The shared deuteron in the enol of 2-fluoromalonaldehyde

In the enol of 2-fluoromalonaldehyde (SMILES O=C/C(F)=C\O), let x be the part of the nuclei's displacement that changes sign when the deuteron moves from one O to the other, and y the accompanying part that does not, in mass-weighted units of 0.551 and 0.674 √u Å. In cm⁻¹, on the whole plane,

H = −55.5 ∂²/∂x² − 37.1 ∂²/∂y² + V(x) + 3830(y − x²)², V = −3056x² + 1772x⁴.

The surface was fitted to MP2/def2-TZVP energies near the valley, for |x| ≤ 1 (rms error 80 cm⁻¹); the rounded numbers define H. With other modes frozen and an approximate barrier, its splittings can be far from the molecule's. Bound the lowest levels that are even and odd in x, E₀ and E₁, and δ = E₁ − E₀. All claims are about this model, not about experiment.

Bounds, including intermediate ones, derived ones and any figure marked "at least", are rounded outwards (lower ones down, upper ones up). Percentages and values of δ come from the printed numbers.

The valley y = x² has minima of −1317.6 at x = ±0.929. At each x, the motion in y is an oscillator with ground energy √(37.1·3830) ≥ 376.952. Replacing it by that number lowers H (Brattsev and Epstein's form of the Born–Oppenheimer bound). The remaining −55.5 d²/dx² + V has certified levels above −780.853 and −765.516, so E₀ and E₁ are at least −403.901 and −388.564.

The same oscillator state, f(x)exp(−a(y − x²)²/2) with a = √(3830/37.1), gives Born and Huang's upper bounds. Its dependence on x adds 2·55.5·ax² ≤ 1127.9x² to V, and the levels are at most 194.333 and 321.348. Holding the Gaussian at y = 0.64 instead turns V into 1568.768 − 7958.4x² + 5602x⁴, and gives 13.179 and 17.360.

For a convergent lower bound, set aside 0.2 of the spring as a fixed oscillator:

3830(y − x²)² = 766(y − 0.64)² + 3064S² − (766/0.8)(x² − 0.64)², S = y − 0.64 − (x² − 0.64)/0.8.

V plus the negative term is about −22416.27 + 6640.4x² + 814.5(x² − 5.2)². So H is two oscillators, with quanta 1214.2 and 337.16, plus squares. Bazley and Fox's S² ≥ SPS, with P the projector on products of N states in x, of one parity, and L in y, and the like for the other square, leaves a finite matrix. The upper ends are Ritz values in (N + 1) × (L + 1) states. Past 8 × 6, each row is the tightest on E₀ of three sizes tried.

N × L | E₀ | E₁ | δ | time
3 × 2 | [−14109, −31] | [−12781, −43] | [−12750, 14066] | 20 ms
4 × 3 | [−11428, −107] | [−10050, −94] | [−9943, 11334] | 20 ms
6 × 4 | [−5786, −122] | [−4577, −104] | [−4455, 5682] | 30 ms
8 × 6 | [−325, −124] | [−107.6, −106.3] | [16, 219] | 40 ms
11 × 8 | [−124.908, −124.846] | [−106.509, −106.445] | [18.33, 18.47] | 70 ms
15 × 11 | [−124.8595, −124.8582] | [−106.4588, −106.4572] | [18.3994, 18.4023] | 200 ms

This passes the adiabatic lower bound at 8 × 6. Relative to the zero-point energy 1190, that bound is off by 23%, Born and Huang's by 27% and the fixed Gaussian's by 12%. For this model of the enol of 2-fluoromalonaldehyde with a deuteron, the best bounds above give 18.3994 ≤ δ ≤ 18.4023. Differences of one-sided bounds are not bounds: the valley alone gives δ ≈ 15.337 (too low), Born and Huang's state gives δ ≈ 127.015 (too high) and the fixed Gaussian gives δ ≈ 4.181 (too low). E₀ lies below the saddle's energy plus the zero-point energy in y, by at least 500.

Gaps and ratios use the printed bounds unless stated. Intermediate decimals and uncertified values are each rounded from full precision.